Uncertainty principles compared for a three-term power-law potential in three dimensions

(a) A particle in three dimensions has H = −∇² + V with V = r/4 − 2/r + 10/r² (ħ²/2m = 1). E₀ is its lowest energy with angular momentum ℓ = 1. Find which inequalities for the kinetic energy T bound E₀, and how well.
(b) As in (a), with V = r/4 − 10/r + 10/r².

Bounds are rounded outwards (lower ones down, upper ones up). Gaps and percentages come from the rounded numbers as printed.

(a) Writing ψ = rYf(r), with Y a spherical harmonic, makes f a radial function in 5 dimensions, with ∇²f = f″ + 4f′/r and weight r⁴.

The radial field r^q has divergence (q + 4)r^(q − 1), so Cauchy–Schwarz gives 4T⟨r^(2q)⟩ ≥ (q + 4)²⟨r^(q − 1)⟩². The power means ⟨r^k⟩^(1/k) grow with k.

Hardy, q = −1. T ≥ (9/4)⟨1/r²⟩, so H ≥ U = r/4 − 2/r + 49/(4r²), and
  r²(U − 253/200) = r³/4 − 253r²/200 − 2r + 49/4 = (r − 4)²(r/4 + 3/8) + (9/25)(r − 25/6)² ≥ 0
gives E₀ ≥ 253/200 = 1.265.

Coulomb, q = 0. With s = 1/⟨1/r⟩, T ≥ 4/s², while ⟨r⟩ ≥ s, ⟨1/r⟩ = 1/s and ⟨1/r²⟩ ≥ 1/s². So ⟨H⟩ ≥ F = s/4 − 2/s + 14/s², and
  s²(F − 41/30) = s³/4 − 41s²/30 − 2s + 14 = (s − 17/4)²(s/4 + 817/1472) + (4489/22080)(s − 1185/268)² ≥ 0
gives E₀ ≥ 41/30 > 1.3666.

Heisenberg, q = 1. With s = √⟨r²⟩, T ≥ 25/(4s²). But ⟨r⟩ ≤ s and ⟨1/r⟩ ≥ 1/s point the wrong way for r/4 and −2/r, so the minimum of s/4 − 2/s + 65/(4s²), about 1.483, is not shown to be a bound.

Sharing T. A share α holds off the attraction, as αT − 2⟨1/r⟩ ≥ −1/(4α) by q = 0, and the rest uses q = 1/2, with s = ⟨r⟩ and T ≥ 81/(16s²). The best share is near 0.96. For α = 3/4 the rest is at least F = s/4 + 721/(64s²), and
  s²(F − 42/25) = s³/4 − 42s²/25 + 721/64 = (1/4)s(s − 22/5)² + (13/25)(s − 121/26)² + 69/20800 ≥ 0
gives E₀ ≥ −1/3 + 42/25 = 101/75 > 1.3466.

Upper bound. The mean energy of any trial state is at least E₀. The state f = r² e^(−a²r²/2) has ⟨rⁿ⁺²⟩/⟨rⁿ⟩ = (n + 9)/(2a²) and ⟨r⟩ = 128/(35√π·a), and kinetic energy 23a²/14. So ⟨H⟩ = 23a²/14 + 32/(35√π·a) − 64a/(35√π) + 20a²/7, which has a minimum near a = 0.428, and a = 5/12 gives E₀ ≤ 575/2016 + 384/(175√π) − 16/(21√π) + 125/252 < 1.5894.

A more flexible state does better. Take f = (1 + r/2)φ with φ = r⁴ e^(−3r/2), so that f′/φ = −3r/4 + 1 + 4/r. Averaging over the normalized φ², ⟨rⁿ⁺¹⟩/⟨rⁿ⟩ = (n + 13)/3, so ⟨1/r²⟩ = 3/44, ⟨1/r⟩ = 1/4, ⟨r⟩ = 13/3, ⟨r²⟩ = 182/9 and ⟨r³⟩ = 910/9. Then
  norm = ⟨r²/4 + r + 1⟩ = 91/18 + 13/3 + 1 = 187/18
  kinetic = ⟨9r²/16 − 3r/2 − 5 + 8/r + 16/r²⟩ = 91/8 − 13/2 − 5 + 2 + 12/11 = 261/88
  potential = ⟨r³/16 + r²/4 − r/4 + 1/2 + 8/r + 10/r²⟩ = 455/72 + 91/18 − 13/12 + 1/2 + 2 + 15/22 = 3557/264
and E₀ ≤ (261/88 + 3557/264)/(187/18) = 3255/2057 < 1.5825.

So 1.3666 ≤ E₀ ≤ 1.5825, a gap of 46% of the height above the bottom of the well (0.465). Numerically (uncertified) E₀ ≈ 1.57989. On the same scale the lower bounds 1.2650, 1.3666 and 1.3466 miss it by 68%, 46% and 50%, and the upper bounds 1.5894 and 1.5825 by 2.0% and 0.56%.

(b) Hardy, q = −1. T ≥ (9/4)⟨1/r²⟩, so H ≥ U = r/4 − 10/r + 49/(4r²), and
  r²(U + 59/40) = r³/4 + 59r²/40 − 10r + 49/4 = (1/4)r(r − 2)² + (99/40)(r − 20/9)² + 1/36 ≥ 0
gives E₀ ≥ −59/40 = −1.475.

Coulomb, q = 0. With s = 1/⟨1/r⟩, T ≥ 4/s², while ⟨r⟩ ≥ s, ⟨1/r⟩ = 1/s and ⟨1/r²⟩ ≥ 1/s². So ⟨H⟩ ≥ F = s/4 − 10/s + 14/s², and
  s²(F + 57/50) = s³/4 + 57s²/50 − 10s + 14 = (s − 5/2)²(s/4 + 951/800) + (961/800)(s − 145/62)² ≥ 0
gives E₀ ≥ −57/50 = −1.14.

Heisenberg, q = 1. With s = √⟨r²⟩, T ≥ 25/(4s²). But ⟨r⟩ ≤ s and ⟨1/r⟩ ≥ 1/s point the wrong way for r/4 and −10/r, so the minimum of s/4 − 10/s + 65/(4s²), about −0.8002, is not shown to be a bound.

Sharing T. A share α holds off the attraction, as αT − 10⟨1/r⟩ ≥ −25/(4α) by q = 0, and the rest uses q = 1/2, with s = ⟨r⟩ and T ≥ 81/(16s²). The best share is near 1. For α = 15/16 the rest is at least F = s/4 + 2641/(256s²), and
  s²(F − 13/8) = s³/4 − 13s²/8 + 2641/256 = (s − 13/3)²(s/4 + 13/24) + 1003/6912 ≥ 0
gives E₀ ≥ −20/3 + 13/8 = −121/24 > −5.042.

Upper bound. Take f = φ = r^(7/3) e^(−5r/3), so that f′/φ = 7/(3r) − 5/3. Averaging over the normalized φ², ⟨rⁿ⁺¹⟩/⟨rⁿ⟩ = (3n + 29)/10, so ⟨1/r²⟩ = 50/299, ⟨1/r⟩ = 5/13 and ⟨r⟩ = 29/10. Then
  kinetic = ⟨25/9 − 70/(9r) + 49/(9r²)⟩ = 25/9 − 350/117 + 2450/2691 = 625/897
  potential = ⟨r/4 − 10/r + 10/r²⟩ = 29/40 − 50/13 + 500/299 = −1333/920
and E₀ ≤ 625/897 − 1333/920 < −0.752.

So −1.140 ≤ E₀ ≤ −0.752, a gap of 31% of the height above the bottom of the well (1.27). Numerically (uncertified) E₀ ≈ −0.7558. On the same scale the lower bounds −1.475, −1.140 and −5.042 miss it by 57%, 30% and 337%, and the upper by 0.30%.